A particle in a polyiamond of 37 triangles

·· ▼A ▲B ▼C ▲D ·· ·· ·· ·· ··
▼E ▲F ▼G ▲H ▼I ▲J ▼K ▲L ·· ··
▲M ▼N ▲O ▼P ▲Q ▼R ▲S ▼T ▲U ▼V
▼W ▲X ▼Y ▲Z ▼a ▲b ▼c ▲d ▼e ▲f
·· ·· ·· ▼g ▲h ▼i ▲j ▼k ·· ··

These equilateral triangles of side 1 are joined along their common edges. Bound the lowest eigenvalue λ₁ of the continuum −∇² with hard walls. How fast do the bounds converge?

Bounds are rounded outwards (lower ones down, upper ones up), and the tabulated levels μ are rounded down. Gaps and errors come from the printed numbers.

The area is 37√3/4, so Faber–Krahn gives λ₁ ≥ 1.134. Along the three lattice directions, chord lengths ℓ are at most (5, 5, 4) in P, Q, R, S, a, b and c; (5, 4, 4) in G, H, I, J, N, O, Y and Z; (4, 4, 4) in F. Each chord costs at least π²/ℓ², |∇ψ|² is 2/3 of the three squared derivatives' sum, and no triangle, listed or not, has a smaller Σ1/ℓ² than the first, so λ₁ ≥ (2π²/3)(1/25 + 1/25 + 1/16) ≥ 0.9376.

Crouzeix–Raviart functions are linear on each triangle and match only at edge midpoints. Their lowest level μ obeys μu = 16u − 4s, where s sums u over the other edges of an edge's two triangles. By Collatz–Wielandt, the largest s/u for any positive u on the 46 inner edges bounds μ from below:

edge | u | s | s/u ≤
AB | 17 | 20 + 40 = 60 | 3.530
BC | 20 | 17 + 40 + 16 = 73 | 3.650
BG | 40 | 17 + 20 + 46 + 63 = 146 | 3.650
CD | 16 | 20 + 39 = 59 | 3.688
DI | 39 | 16 + 66 + 60 = 142 | 3.642
EF | 24 | 46 + 43 = 89 | 3.709
FG | 46 | 40 + 24 + 43 + 63 = 170 | 3.696
FN | 43 | 24 + 46 + 31 + 58 = 159 | 3.698
GH | 63 | 40 + 46 + 66 + 81 = 233 | 3.699
HI | 66 | 39 + 63 + 81 + 60 = 243 | 3.682
HP | 81 | 63 + 66 + 79 + 92 = 300 | 3.704
IJ | 60 | 39 + 66 + 42 + 74 = 221 | 3.684
JK | 42 | 60 + 74 + 21 = 155 | 3.691
JR | 74 | 60 + 42 + 91 + 81 = 274 | 3.703
KL | 21 | 42 + 33 = 75 | 3.572
LT | 33 | 21 + 61 + 39 = 121 | 3.667
MN | 31 | 43 + 12 + 58 = 113 | 3.646
MW | 12 | 31 + 13 = 44 | 3.667
NO | 58 | 43 + 31 + 79 + 62 = 215 | 3.707
OP | 79 | 81 + 58 + 62 + 92 = 293 | 3.709
OY | 62 | 58 + 79 + 36 + 57 = 230 | 3.710
PQ | 92 | 81 + 79 + 91 + 90 = 341 | 3.707
QR | 91 | 74 + 92 + 90 + 81 = 337 | 3.704
Qa | 90 | 92 + 91 + 72 + 78 = 333 | 3.700
RS | 81 | 74 + 91 + 61 + 73 = 299 | 3.692
ST | 61 | 33 + 81 + 73 + 39 = 226 | 3.705
Sc | 73 | 81 + 61 + 71 + 57 = 270 | 3.699
TU | 39 | 33 + 61 + 19 + 31 = 144 | 3.693
UV | 19 | 39 + 31 = 70 | 3.685
Ue | 31 | 39 + 19 + 37 + 19 = 114 | 3.678
WX | 13 | 12 + 36 = 48 | 3.693
XY | 36 | 62 + 13 + 57 = 132 | 3.667
YZ | 57 | 62 + 36 + 72 + 40 = 210 | 3.685
Za | 72 | 90 + 57 + 40 + 78 = 265 | 3.681
Zg | 40 | 57 + 72 + 19 = 148 | 3.700
ab | 78 | 90 + 72 + 71 + 55 = 288 | 3.693
bc | 71 | 73 + 78 + 55 + 57 = 263 | 3.705
bi | 55 | 78 + 71 + 28 + 27 = 204 | 3.710
cd | 57 | 73 + 71 + 37 + 30 = 211 | 3.702
de | 37 | 31 + 57 + 30 + 19 = 137 | 3.703
dk | 30 | 57 + 37 + 16 = 110 | 3.667
ef | 19 | 31 + 37 = 68 | 3.579
gh | 19 | 40 + 28 = 68 | 3.579
hi | 28 | 55 + 19 + 27 = 101 | 3.608
ij | 27 | 55 + 28 + 16 = 99 | 3.667
jk | 16 | 30 + 27 = 57 | 3.563

So μ ≥ 16 − 4×115/31 = 36/31, from OY. Liu's bound 1/λ₁ ≤ 1/μ + (0.1893h)² allows for what such functions miss on triangles of side h. With h = 1 it gives λ₁ ≥ 1.114. From above, take a continuous piecewise linear ψ with these values on the lattice with h = 1/2, where dots lie on the wall:

     ·   ·   ·   ·   ·
       ·   2   3   3   ·
 ·   ·   ·   6   8   6   ·   ·   ·
   ·   3   7  12  13  11   8   5   ·
     ·   7  13  17  17  16  12   7   ·   ·   ·
   ·   5  11  17  20  20  17  13   7   2   ·
 ·   3   8  13  17  20  19  16  11   5   ·
   ·   3   6  11  15  17  16  12   7   2   ·
     ·   ·   ·   8  12  12  10   6   ·   ·   ·
               ·   5   6   6   4   ·
                 ·   ·   ·   ·   ·

With Σψ² = 7158 and Σψψ′ = 19615 over neighbouring pairs, λ₁ ≤ 32(21474 − 19615)/(21474 + 19615) ≤ 1.448. On finer meshes, the same two methods give:

h | edges | μ | lower | upper | gap/upper | time
1/2 | 203 | 1.31491 | 1.2996 | 1.4378 | 9.6% | 20 ms
1/4 | 850 | 1.34757 | 1.34351 | 1.38889 | 3.3% | 30 ms
1/8 | 3476 | 1.359184 | 1.35815 | 1.37351 | 1.1% | 0.1 s
1/16 | 14056 | 1.363334 | 1.363073 | 1.368438 | 0.39% | 1.1 s (also bounding λ₂ to λ₅)

Given λ₂ ≥ 2.8 from the last mesh, Lehmann–Goerisch with 3189 quartic functions narrows this to 1.365724 ≤ λ₁ ≤ 1.365744.

Against λ₁ ≈ 1.365734, halving h divides the lower bound's error by 2.98, 2.93 and 2.85 in turn, and the upper bound's by 3.11, 2.98 and 2.88. The widest corner is 300°, where ψ grows as r^(3/5), so the factor should tend to 2^(6/5) = 2.30 rather than 4.